Ground-state conditions on ⟨X⟩ for the transverse-field Ising ferromagnet on a bond-depleted simple cubic lattice, J = (−1, −1, −0.5), h = 1

Spins 1/2 with Pauli matrices X, Y, Z sit on an infinite simple cubic lattice with 1/3 of its bonds removed. Its 3D cell has four sites (A1 to A4), and A3(0,0,1) is A3 shifted by (0,0,1) cells. Each cell's eight bonds form three symmetry classes:
class 1, J₁ = −1: A1–A3, A1–A3(0,0,1), A2–A4, A2–A4(0,0,1) (making chains)
class 2, J₂ = −1: A1–A2, A3–A4 (making dimers)
class 3, J₃ = −0.5: A1–A4(−1,−1,0), A2–A3(0,1,1) (making dimers)
H = Σ J ZᵢZⱼ − h Σ Xᵢ counts each bond once, with h = 1. Bound x, the mean of ⟨X⟩ over the sites, from both sides, for every periodic state that has the least energy per site, e.

Bounds and ranges are rounded outwards (lower ends down, upper ends up). Widths and percentages come from the printed numbers.

Let z₁, z₂, z₃ be the means of ⟨ZZ⟩ over each class and x that of ⟨X⟩ over the sites. Then e = −z₁ − 0.5 z₂ − 0.25 z₃ − x. A ground state is stationary, ⟨[H, O]⟩ = 0 for any local O. It is also stable, ⟨P†[H, P]⟩ ≥ 0, as no local operator P can lower its energy (Bratteli–Kishimoto–Robinson). Both conditions are linear in the state, so they survive averaging over symmetries.

Call A1 site 0 and its neighbours A3, A3(0,0,1), A2, A4(−1,−1,0) sites 1 to 4. Then
  [H, Z₀]/2i = Y₀
  [H, Y₀]/2i = −Z₀ + X₀Z₁ + X₀Z₂ + X₀Z₃ + 0.5 X₀Z₄
For P = aZ₀ + ibY₀, stability reads a²(x) + 2ab(1) + b²(x + 2z₁ + z₂ + 0.5 z₃) ≥ 0 for all real a and b. So x > 0 and, since |⟨ZZ⟩| ≤ 1, the determinant gives x² + 3.5 x ≥ 1. That alone proves x ≥ 0.265.
Stationarity of Y₀Z₁, with equivalent strings merged, is
  x + ⟨Y₀Y₁⟩ − z₁ + ⟨X₀Z₁Z₂⟩ + ⟨X₀Z₁Z₃⟩ + 0.5 ⟨X₀Z₁Z₄⟩ = 0.

Any state bounds e from above. These repeat a unit along the given cell vectors, perhaps with commuting or disjoint gates on top, so that interval arithmetic can evaluate them on the infinite lattice.
optimized unit | repeated by | e ≤
four unentangled spins | (1,0,0) (0,1,0) (0,0,1) | −1.8928
four spins with 8 commuting gates exp(−iθSᶻSᶻ), one a bond, in local axes | (1,0,0) (0,1,0) (0,0,1) | −1.8939
one 16-site cluster | (2,0,0) (1,1,2) (0,1,0) | −1.8937
one 16-site cluster joined by two 4-site gates | (2,1,−1) (1,0,1) (0,1,1) | −1.8938

The matrix ⟨P†Q⟩ over any list of operators is positive semidefinite in every state. A ground state averaged over symmetries keeps its energy, so entries can be equated under translations and 8 point operations, and many vanish or coincide by spin symmetries and time reversal. Optimizing over the remaining entries, or moments, is a semidefinite program, whose dual certificate is verified in interval arithmetic. The list is centred on A1, with 1 included, and reach is the sum of an operator's sites' distances from the centre, in bonds. This positivity uses X, Y, Z to reach 2 (45); H's own bond strings to reach 3 (16); other Pauli strings on bonds to reach 1 (32); products of spins two steps apart to reach 2 (144). Stability uses X, Y, Z to reach 1 (15); bond strings to reach 1 (36). The equations come from those short products O of two listed operators whose commutator needs no new moment. Each row minimizes and maximizes x, and also e where no trial energy is assumed.
row | constraints | moments | equations | x | width, of the possible 2 | e | seconds for x
1 | positivity, and e at most the unentangled state's | 1242 | 0 | 0.257 to 0.332 | 3.8% | ≥ −1.8950 | 2
2 | positivity, and e at most the best trial state's | 1242 | 0 | 0.268 to 0.321 | 2.7% | ≥ −1.8950 | 2
3 | positivity and stationarity, with no trial state | 1242 | 30 | −0.800 to 0.800 | 80% | −1.8948 to 1.8948 | 1
4 | row 3, and stability for P on one site | 1242 | 30 | 0.285 to 0.800 | 26% | −1.8948 to −1.0280 | 2
5 | row 3, and stability for sums of one-site operators | 1242 | 30 | 0.286 to 0.793 | 25% | −1.8948 to −1.1260 | 3
6 | row 5, with bond strings in those sums | 1242 | 30 | 0.290 to 0.762 | 24% | −1.8948 to −1.2661 | 3
7 | row 6 without stationarity | 1242 | 0 | 0.289 to 0.790 | 25% | −1.8950 to −1.2400 | 3
8 | row 6, and e at most the best trial state's | 1242 | 30 | 0.290 to 0.298 | 0.40% | ≥ −1.8948 | 3
9 | row 8 with longer lists | 3124 | 429 | 0.290 to 0.295 | 0.25% | ≥ −1.8943 | 40

Row 9 takes three-spin products to reach 2 (162) for positivity and X, Y, Z to reach 3 (108) for stability. The trial energy alone (row 2) leaves a window of 0.053, stability and stationarity alone (row 6) leave 0.472, and together (row 8) they leave 0.008. With no wavefunction at all, the conditions prove e ≤ −1.2661, which is weaker than even the unentangled state.

The rows' certificates aren't printed. Row 9 gives the best lower bound on e, and a trial state the best upper one. So −1.8943 ≤ e ≤ −1.8939. Quantum Monte Carlo on 1024 sites at temperature 1/10 gives an uncertified −1.8944 ± 0.0003, which is 0.0001 below the lower bound, but within its error of it.
The result is 0.290 ≤ x ≤ 0.295, from row 9. The unentangled state has 0.286, which is ruled out, and the best trial state has 0.290. Row 8 also bounds other symmetry-averaged means:
mean | proved range
z₁ | 0.912 to 0.917
z₂ | 0.912 to 0.917
z₃ | 0.908 to 0.916
ZZ on A1–A4 (2 steps apart) | 0.909 to 0.916
ZZ on A1–A1(0,0,1) (2 steps apart) | 0.909 to 0.916
ZZ on A1–A3(−1,0,0) (3 steps apart) | 0.893 to 0.919

At other fields, row 6 needs no trial state to give:
h | x | e | width of e's range, relative to its lower end
0.25 | 0.071 to 0.633 | −1.7590 to −0.5304 | 70%
0.5 | 0.143 to 0.680 | −1.7859 to −0.7845 | 56%
0.75 | 0.216 to 0.720 | −1.8310 to −1.0282 | 44%
1.25 | 0.365 to 0.803 | −1.9781 to −1.4972 | 24%
1.5 | 0.443 to 0.840 | −2.0818 to −1.7262 | 17%
2 | 0.606 to 0.896 | −2.3550 to −2.1876 | 7.1%